Weighted clusters for a compass–Heisenberg-type model on a four-coordinated cubic net, J = −0.2

Spins 1/2 with Pauli matrices σ = (X, Y, Z) sit on an infinite four-coordinated cubic net. Its 3D cell has twelve sites (A1 to A12), and A3(0,1,0) is A3 shifted by (0,1,0) cells. Each cell's 24 bonds are equivalent, with K = 1: x-bonds A1–A2, A1–A3(0,1,0), A2–A3, A4–A8, A4–A12, A5–A9, A5–A10, A6–A7, A6–A11, A7–A11(0,0,1), A8–A12(1,1,1), A9–A10(−1,0,0); y-bonds A1–A4, A1–A6(−1,0,0), A2–A9, A2–A12, A3–A5, A3–A11(−1,−1,0), A4–A6, A5–A11(0,0,1), A7–A8, A7–A10, A8–A10(0,1,0), A9–A12(0,0,1).
H = Σ K σᵞᵢσᵞⱼ + J Σ σᵢ·σⱼ counts each bond once, with J = −0.2. Here γ is the bond's own axis. Bound the ground-state energy per site, e.

Bounds are rounded outwards (lower ones down, upper ones up). Unless stated otherwise, gaps and percentages come from the printed numbers.

Let k be the mean of ⟨σᵞσᵞ⟩ over the bonds and c that of ⟨σ·σ⟩ over the bonds. Then e = 2k − 0.4 c. A symmetry that permutes the bonds' axes permutes X, Y and Z with them, by a rotation that includes time reversal if the permutation is odd. One bond is diagonal in Bell states, with levels −0.4, −1.2, 0.8, 0.8. Term by term, e ≥ −2 × 1.2 = −2.4000.

Any state bounds e from above. These repeat a unit along the given cell vectors, perhaps with commuting or disjoint gates on top, so that interval arithmetic can evaluate them on the infinite lattice.
optimized unit | repeated by | e ≤
24 unentangled spins | (1,1,0) (1,0,1) (0,1,1) | −0.8714
24 spins with 48 commuting gates exp(−iθSᶻSᶻ), one a bond, in local axes | (1,1,0) (1,0,1) (0,1,1) | −1.0158
one 13-site and one 11-site cluster | (1,1,2) (1,0,0) (0,1,0) | −0.9771
one 13-site and one 11-site cluster joined by three 4-site and four 3-site gates | (1,1,2) (1,0,0) (0,1,0) | −1.0330

For Anderson's cluster bound, spread one cell's total couplings, 24 for k and −4.8 for c, over the matching terms in a cluster, to make an operator W. Averaged over its symmetry copies, ⟨W⟩ = 12e in the ground state, so e ≥ λ/12 for its lowest eigenvalue λ. The weights can be tuned, and other terms added with weights that cancel over equivalent places, since neither changes that average. These are six of 46 clusters tried with tuned weights, each the best trade-off of bound and simplicity in its size range, except III, picked as a weaker contrast:
I, A1 with its four neighbours: A1, A2, A4, A3(0,1,0), A6(−1,0,0)
II, A1 with its four neighbours and two further sites: A1, A2, A4, A3(0,1,0), A6(−1,0,0), A12, A11(−1,0,0)
III, an octagon: A1, A2, A9, A5, A11(0,0,1), A7, A8, A4
IV, a square with four of its eight neighbours and one further site: A1, A2, A12, A4, A3, A9, A5, A3(0,1,0), A9(0,0,−1)
V, a square with six of its eight neighbours and one further site: A1, A2, A12, A4, A3, A9, A5, A3(0,1,0), A9(0,0,−1), A6(−1,0,0), A8(−1,−1,−1)
VI, A1 with its four neighbours and eight further sites: A1, A2, A4, A3(0,1,0), A6(−1,0,0), A12, A11(−1,0,0), A8, A9, A5(0,1,0), A7(−1,0,0), A10(−1,0,0), A10(0,1,0)

The table has certified lower bounds on e, with the number of free weights in brackets. The gap is from a row's best bound to the best trial state's energy, relative to that energy's magnitude, 1.0330.
cluster | sites | bonds | equal weights | tuned weights | added pair terms | added four-site terms | gap | seconds
I | 5 | 4 | −1.3521 | none free | none free | none free | 31% | <0.1
II | 7 | 8 | −1.4034 | −1.3110 (2) | −1.2835 (6) | −1.2824 (10) | 24% | 0.3
III | 8 | 8 | −1.4926 | none free | none free | none free | 44% | 0.1
IV | 9 | 10 | −1.3903 | −1.2937 (8) | −1.2618 (35) | not run | 22% | 3
V | 11 | 12 | −1.3337 | −1.2640 (10) | −1.1667 (58) | not run | 13% | 11
VI | 13 | 16 | −1.2800 | −1.2244 (6) | −1.1795 (37) | not run | 14% | 46
On V, tuned weights close 23% of the gap from −1.3337 and added pair terms 32%. The 7 sites of II beat the 8 of III by 0.2102.

Number the sites of VI from 1 to 13. Each row's terms share its weight evenly.
for | terms | equal weight | mean in a ground state of that W | tuned weight
k | 1–2, 1–3, 1–4, 1–5 | 6 | −0.462 | 12.8
k | 2–6, 3–6, 4–7, 5–7 | 6 | −0.664 | 3.3
k | 2–9, 3–8, 4–10, 5–11 | 6 | −0.578 | 4.6
k | 8–13, 9–12, 10–13, 11–12 | 6 | −0.614 | 3.3
c | 1–2, 1–3, 1–4, 1–5 | −1.2 | 0.265 | −2.5
c | 2–6, 3–6, 4–7, 5–7 | −1.2 | 0.330 | −0.2
c | 2–9, 3–8, 4–10, 5–11 | −1.2 | 0.113 | −1.4
c | 8–13, 9–12, 10–13, 11–12 | −1.2 | 0.504 | −0.7
Equal weights let k be −0.664 on 2–6 but −0.462 on the equivalent 1–2. Tuning gives these two terms the weights 0.83 and 3.2, and both means become −0.570 in a mixture of the tuned W's lowest states. With these rounded weights, interval Cholesky factorization proves W ≥ −14.6926, so e ≥ −1.2244.

That optimum still tells apart operators that the lattice makes equivalent. Added terms equalize the sets (a), (b) and (c) in turn, each the best of up to four tried, using eight of the 31 further free weights.
set | added terms | mean just before its turn | weight
(a) | X₁X₈, X₁X₁₁, Y₁Y₉, Y₁Y₁₀ | −0.276 | 2.25
(a) | X₁X₉, X₁X₁₀, Y₁Y₈, Y₁Y₁₁ | −0.214 | −0.04
(a) | X₂X₅, X₃X₄, Y₂Y₅, Y₃Y₄ | −0.350 | −2.63
(a) | X₂X₁₂, X₄X₁₃, Y₃Y₁₃, Y₅Y₁₂ | −0.164 | −0.13
(a) | X₃X₁₃, X₅X₁₂, Y₂Y₁₂, Y₄Y₁₃ | −0.050 | 0.58
(a) | X₈X₁₀, X₉X₁₁, Y₈Y₁₀, Y₉Y₁₁ | −0.045 | −0.03
(b) | X₁X₁₂, X₁X₁₃, Y₁Y₁₂, Y₁Y₁₃ | 0.081 | −1.09
(b) | X₂X₁₁, X₄X₈, Y₃Y₁₀, Y₅Y₉ | 0.135 | 1.89
(b) | X₃X₁₀, X₅X₉, Y₂Y₁₁, Y₄Y₈ | 0.059 | −0.8
(c) | Z₁Z₁₂, Z₁Z₁₃ | 0.017 | −0.43
(c) | Z₂Z₁₁, Z₃Z₁₀, Z₄Z₈, Z₅Z₉ | 0.090 | 0.43
The eight earlier weights are now 18.62, 2.96, 1.97, 0.45, −3.95, −0.1, −0.68, −0.07. With this rounding, W ≥ −14.2144, so e ≥ −1.1846, a gain of 0.0398. With unrounded weights, the three steps bring 84%, 13% and 3% of the gain. The table's −1.1795 comes from a separate certificate, with all 37 free weights tuned to seven decimals.

The best lower bound is the table's entry for V with added pair terms, whose certificate isn't printed. So −1.1667 ≤ e ≤ −1.0330, which is 0.1616 to 0.2953 below the unentangled state's −0.8714. Diagonalizing 12 sites with periods (1,0,0) (0,1,0) (0,0,1) gives an uncertified −0.8700, which the upper bound rules out for the infinite lattice.
uncertified mean | optimum of cluster V | best trial state | difference × coefficient in e
k | −0.5585 | −0.4878 | 0.1414
c | 0.1243 | 0.1439 | −0.0078
The last column adds up to 0.1336, which differs from cluster V's gap of 0.1337 owing to rounding.

Retuning cluster V, without added terms, at other values of J gives these bounds, beside its uncertified means:
J | e ≥ | k | c
−0.8 | −1.8784 | −0.27 | 0.84
−0.6 | −1.5691 | −0.38 | 0.68
−0.4 | −1.3741 | −0.56 | 0.33
0 | −1.2197 | −0.61 | −0.61
0.2 | −1.7360 | −0.59 | −1.38
0.6 | −2.8591 | −0.58 | −1.42
Used as a trial state at another J, the original ground state has energy e + (2c)(J + 0.2), which can't be below that row's bound. Since e ≤ −1.0330, J = 0 gives c ≥ (−1.2197 + 1.0330)/0.4 ≥ −0.467 and J = −0.6 gives c ≤ (−1.5691 + 1.0330)/(−0.8) ≤ 0.671.